Moments of a positive wave function for a sextic potential in four dimensions

(a) A particle in four dimensions has H = −∇² + V with V = r⁶/4 + r⁴/2 + r² (ħ²/2m = 1). E₀ is its lowest energy. Enclose E₀ by the method of Handy and Bessis, with no trial state.
(b) E₀ is its lowest energy with angular momentum ℓ = 1. The rest is as in (a).
(c) E₀ is its lowest energy with angular momentum ℓ = 3. The rest is as in (a).

Bounds are rounded outwards (lower ones down, upper ones up). Gaps and percentages come from the rounded numbers as printed.

(a) The ground state has no node, so work among radial states. Here ∇²ψ = ψ″ + 3ψ′/r, with weight r³.

The lowest eigenfunction ψ is positive, so μₙ = (r²ⁿ e^(−r⁴/8 − r²/4), ψ) are moments of a positive measure; set μ₀ = 1. Moving H onto the test function gives Eμₙ = (H(r²ⁿ e^(−r⁴/8 − r²/4)), ψ), which fixes each next moment.

Eμ₀ = 2μ₀ + 15μ₁/4 gives μ₁ = (4E − 8)/15. Now μ₁ ≥ 0, that is E ≥ 2.

Eμ₁ = −8μ₀ + 4μ₁ + 23μ₂/4 gives μ₂ = (16E² − 96E + 608)/345. By Cauchy–Schwarz, μ₀μ₂ − μ₁² ≥ 0, that is −4E² + E + 239 ≥ 0. Its real zeros are near −7.61 and 7.856. It is negative for E ≥ 7.9, so E₀ < 7.9.

Eμ₂ = −24μ₁ + 6μ₂ + 31μ₃/4 gives μ₃ = (64E³ − 768E² + 13568E − 32256)/10695. By Cauchy–Schwarz, μ₁μ₃ − μ₂² ≥ 0, that is −4E⁴ + 25E³ + 978E² − 3604E − 10790 ≥ 0. Its real zeros are near −14.3, −1.99, 5.5776 and 17.0. It is negative on [2, 5.57], so E₀ > 5.57.

So 5.57 ≤ E₀ ≤ 7.90, a gap of 36% of the zero-point energy. Numerically (uncertified) E₀ ≈ 6.393. On the same scale the lower bounds 2.00 and 5.57 miss it by 69% and 13%, and the upper by 24%.

(b) Writing ψ = rYf(r), with Y a spherical harmonic, makes f a radial function in 6 dimensions, with ∇²f = f″ + 5f′/r and weight r⁵.

The lowest eigenfunction f is positive, so μₙ = (r²ⁿ e^(−r⁴/8 − r²/4), f) are moments of a positive measure; set μ₀ = 1. Moving H onto the test function gives Eμₙ = (H(r²ⁿ e^(−r⁴/8 − r²/4)), f), which fixes each next moment.

Eμ₀ = 3μ₀ + 19μ₁/4 gives μ₁ = (4E − 12)/19. Now μ₁ ≥ 0, that is E ≥ 3.

Eμ₁ = −12μ₀ + 5μ₁ + 27μ₂/4 gives μ₂ = (16E² − 128E + 1152)/513. By Cauchy–Schwarz, μ₀μ₂ − μ₁² ≥ 0, that is −8E² + 10E + 1125 ≥ 0. Its real zeros are near −11.3 and 12.500. It is negative for E ≥ 12.6, so E₀ < 12.6.

Eμ₂ = −32μ₁ + 7μ₂ + 35μ₃/4 gives μ₃ = (64E³ − 960E² + 22016E − 73728)/17955. By Cauchy–Schwarz, μ₁μ₃ − μ₂² ≥ 0, that is −8E⁴ + 74E³ + 3223E² − 18648E − 88128 ≥ 0. Its real zeros are near −18.2, −3.16, 8.806 and 21.8. It is negative on [3, 8.8], so E₀ > 8.8.

So 8.8 ≤ E₀ ≤ 12.6, a gap of 36% of the height above the bottom of the well. Numerically (uncertified) E₀ ≈ 10.44. On the same scale the lower bounds 3.0 and 8.8 miss it by 71% and 16%, and the upper by 21%.

(c) Writing ψ = r³Yf(r), with Y a spherical harmonic, makes f a radial function in 10 dimensions, with ∇²f = f″ + 9f′/r and weight r⁹.

Eμ₀ = 5μ₀ + 27μ₁/4 gives μ₁ = (4E − 20)/27. Now μ₁ ≥ 0, that is E ≥ 5.

Eμ₁ = −20μ₀ + 7μ₁ + 35μ₂/4 gives μ₂ = (16E² − 192E + 2720)/945. By Cauchy–Schwarz, μ₀μ₂ − μ₁² ≥ 0, that is −8E² + 26E + 3715 ≥ 0. Its real zeros are near −20.0 and 23.236. It is negative for E ≥ 23.3, so E₀ < 23.3.

Eμ₂ = −48μ₁ + 9μ₂ + 43μ₃/4 gives μ₃ = (64E³ − 1344E² + 44672E − 232320)/40635. By Cauchy–Schwarz, μ₁μ₃ − μ₂² ≥ 0, that is −8E⁴ + 122E³ + 7293E² − 73760E − 607450 ≥ 0. Its real zeros are near −27.1, −5.56, 15.550 and 32.4. It is negative on [5, 15.5], so E₀ > 15.5.

So 15.5 ≤ E₀ ≤ 23.3, a gap of 39% of the height above the bottom of the well. Numerically (uncertified) E₀ ≈ 19.87. On the same scale the lower bounds 5.0 and 15.5 miss it by 75% and 22%, and the upper by 17%.